Weighted clusters for the spin-1/2 ring-exchange model on a bond-depleted triangular lattice, J = (0.4, 1, 1, 0.3), K = 0.5

Spins 1/2 sit on an infinite triangular lattice with 1/12 of its bonds removed. Its 2D cell has four sites (A, B, C1, C2), and C1(1,0) is C1 shifted by (1,0) cells. Each cell's eleven bonds form four symmetry classes:
class 1, J₁ = 0.4: A–C1, A–C1(1,0), A–C2, A–C2(1,0) (making one-dimensional strands)
class 2, J₂ = 1: B–C1, B–C1(1,0), B–C2(0,−1), B–C2(1,−1) (making one-dimensional strands)
class 3, J₃ = 1: A–B, A–B(0,1) (making chains)
class 4, J₄ = 0.3: C1–C2 (making dimers)
H = Σ J Sᵢ·Sⱼ + K Σ R counts each bond once, with K = 0.5 and ħ = 1. Each cell has a term R on the ring B–C1(1,0)–B(1,0)–C2(1,−1). It is the cyclic permutation of the four spins plus its inverse. Bound the ground-state energy per site, e.

Bounds are rounded outwards (lower ones down, upper ones up). Unless stated otherwise, gaps and percentages come from the printed numbers.

Let c₁, c₂, c₃, c₄ be the means of ⟨S·S⟩ over each class and r that of ⟨R⟩ over the rings. Then e = 0.4 c₁ + c₂ + 0.5 c₃ + 0.075 c₄ + 0.125 r. One bond has S·S = −3/4, 1/4 at total spin 0, 1, with levels −0.3, 0.1 in class 1; −0.75, 0.25 in classes 2 and 3; −0.225, 0.075 in class 4. R lies between −2 and 2. Term by term, e ≥ −0.3 − (3/2) × 0.75 − (1/4) × 0.225 − (1/4) × 1 > −1.7313.

Any state bounds e from above. These repeat a unit along the given cell vectors, perhaps with commuting or disjoint gates on top, so that interval arithmetic can evaluate them on the infinite lattice.
optimized unit | repeated by | e ≤
eight unentangled spins | (1,0) (0,2) | −0.2983
two 12-site clusters | (3,0) (0,2) | −0.4437
one 16-site cluster joined by two 4-site gates | (2,0) (1,−2) | −0.4778

For Anderson's cluster bound, spread one cell's total couplings, 1.6 for c₁, 4 for c₂, 2 for c₃, 0.3 for c₄ and 0.5 for r, over the matching terms in a cluster, to make an operator W. Averaged over its symmetry copies, ⟨W⟩ = 4e in the ground state, so e ≥ λ/4 for its lowest eigenvalue λ. The weights can be tuned, and other terms added with weights that cancel over equivalent places, since neither changes that average. These are five of 38 clusters tried with tuned weights, each the best trade-off of bound and simplicity in its size range, except III, picked as a weaker contrast:
I, a class-2 bond with six of its eight neighbours: B, C1, A, C1(1,0), C2, C2(0,−1), B(−1,0), A(0,−1)
II, a class-3 bond with six of its eight neighbours and two further sites: A, B, C1, C1(1,0), C2, C2(1,0), C2(0,−1), C2(1,−1), B(1,0), B(−1,0)
III, a class-4 bond with its six neighbours and two further sites: C1, C2, A, A(−1,0), B, B(−1,0), B(0,1), B(−1,1), C1(0,1), C2(0,−1)
IV, B with its six neighbours and six further sites: B, A, A(0,−1), C1, C1(1,0), C2(0,−1), C2(1,−1), B(1,0), B(−1,0), C2, C1(0,−1), C2(1,0), C1(1,−1)
V, a class-2 square with its ten neighbours and two further sites: B, C1, B(−1,0), C2(0,−1), C2, C1(0,−1), C1(1,0), C1(−1,0), C2(1,−1), C2(−1,−1), B(1,0), B(−2,0), A, A(−1,0), A(0,−1), A(−1,−1)

The table has certified lower bounds on e, with the number of free weights in brackets. The gap is from a row's best bound to the best trial state's energy, relative to 0.5091, that state's depth below the infinite-temperature energy 0.03125.
cluster | sites | bonds by class | equal weights | tuned weights | added pair terms | added four-site terms | gap | seconds
I | 8 | 4+5+2+1 | −0.7287 | −0.6405 (8) | −0.6256 (12) | −0.6141 (46) | 27% | 0.2
II | 10 | 4+8+1+2 | −0.7556 | −0.5890 (4) | −0.5864 (8) | −0.5781 (40) | 20% | 0.5
III | 10 | 4+8+4+1 | −0.6961 | −0.6794 (1) | none free | none free | 40% | 0.2
IV | 13 | 8+8+2+4 | −0.7012 | −0.5555 (2) | −0.5539 (4) | not run | 15% | 0.6
V | 16 | 12+12+4+2 | −0.6672 | −0.5364 (5) | −0.5336 (10) | not run | 11% | 17
On V, tuned weights close 69% of the gap from −0.6672 and added pair terms 1.5%. The 8 sites of I beat the 10 of III by 0.0653.

Number the sites of V from 1 to 16. Each row's terms share its weight evenly.
for | terms | equal weight | mean in a ground state of that W | tuned weight
c₁ | 2–13, 2–14, 4–15, 4–16 | 8/15 | 0.171 | 0.94
c₁ | 5–13, 5–14, 6–15, 6–16 | 8/15 | −0.254 | 0.2
c₁ | 7–13, 8–14, 9–15, 10–16 | 8/15 | −0.284 | 0.46
c₂ | 1–2, 1–4, 2–3, 3–4 | 4/3 | −0.221 | 2.29
c₂ | 1–7, 1–9, 3–8, 3–10 | 4/3 | 0.022 | 1.81
c₂ | 7–11, 8–12, 9–11, 10–12 | 4/3 | −0.457 | −0.1
c₃ | 1–13, 1–15, 3–14, 3–16 | 2 | −0.387 | 2
c₄ | 2–5, 4–6 | 0.3 | −0.538 | 0.3
r | 3–2–1–4 | 1/6 | −0.646 | 0.28
r | 1–7–11–9, 12–8–3–10 | 1/3 | −1.666 | 0.22
Equal weights let c₂ be −0.457 on 7–11 but 0.022 on the equivalent 1–7. Tuning gives these two terms the weights −0.025 and 0.45, and both means become −0.217 in a mixture of the tuned W's lowest states. For total Sᶻ = 0, 1, 2, 3, 4, W's lowest levels are −2.1457, −2.1452, −2.1362, −2.1330, −2.1083, and no other sector goes below the least of them. With these rounded weights, interval Cholesky factorization proves W ≥ −2.1457, so e ≥ −0.5365. The table's −0.5364 comes from a separate certificate, with the weights tuned to seven decimals.

That optimum still tells apart operators that the lattice makes equivalent. Added terms equalize the sets (a), (b) and (c) in turn, each the best of up to four tried, using three of the five further free weights.
set | added terms | mean just before its turn | weight
(a) | S·S on 1–14, 1–16, 3–13, 3–15 | −0.057 | 0.11
(a) | S·S on 11–13, 11–15, 12–14, 12–16 | −0.189 | −0.11
(b) | S·S on 2–4 | 0.207 | −0.187
(b) | S·S on 7–9, 8–10 | 0.242 | 0.187
(c) | S·S on 2–15, 2–16, 4–13, 4–14 | −0.099 | −0.062
(c) | S·S on 7–15, 8–16, 9–13, 10–14 | −0.084 | 0.062
The ten earlier weights are now 1.011, 0.171, 0.418, 2.008, 1.98, 0.012, 2, 0.3, 0.27, 0.23. With this rounding, W ≥ −2.1354, so e ≥ −0.5339, a gain of 0.0026. With unrounded weights, the three steps bring 58%, 37% and 5% of the gain. The table's −0.5336 comes from a separate certificate, with all ten free weights tuned to seven decimals.

The best lower bound is the table's entry for V with added pair terms, whose certificate isn't printed. So −0.5336 ≤ e ≤ −0.4778, which is 0.1795 to 0.2353 below the unentangled state's −0.2983. Diagonalizing 16 sites with periods (2,0) (0,2) gives an uncertified −0.5352, which the lower bound rules out for the infinite lattice.
uncertified mean | optimum of cluster V | best trial state | difference × coefficient in e
c₁ | −0.1344 | −0.0803 | 0.0216
c₂ | −0.2115 | −0.2180 | −0.0065
c₃ | −0.1910 | −0.1858 | 0.0026
c₄ | −0.2407 | −0.1147 | 0.0095
r | −1.2371 | −1.0101 | 0.0284
The last column adds up to 0.0556, which differs from cluster V's gap of 0.0558 owing to rounding.

Retuning cluster IV, without added terms, at other values of K gives these bounds, beside some of its uncertified means:
K | e ≥ | r
−0.1 | −0.4555 | 0.65
0.1 | −0.4496 | −0.42
0.3 | −0.4926 | −1.14
0.7 | −0.6242 | −1.40
0.9 | −0.6951 | −1.43
1.3 | −0.8401 | −1.46
Used as a trial state at another K, the original ground state has energy e + (0.25 r)(K − 0.5), which can't be below that row's bound. Since e ≤ −0.4778, K = 1.3 gives r ≥ (−0.8401 + 0.4778)/0.2 ≥ −1.812 and K = 0.1 gives r ≤ (−0.4496 + 0.4778)/(−0.1) ≤ −0.282.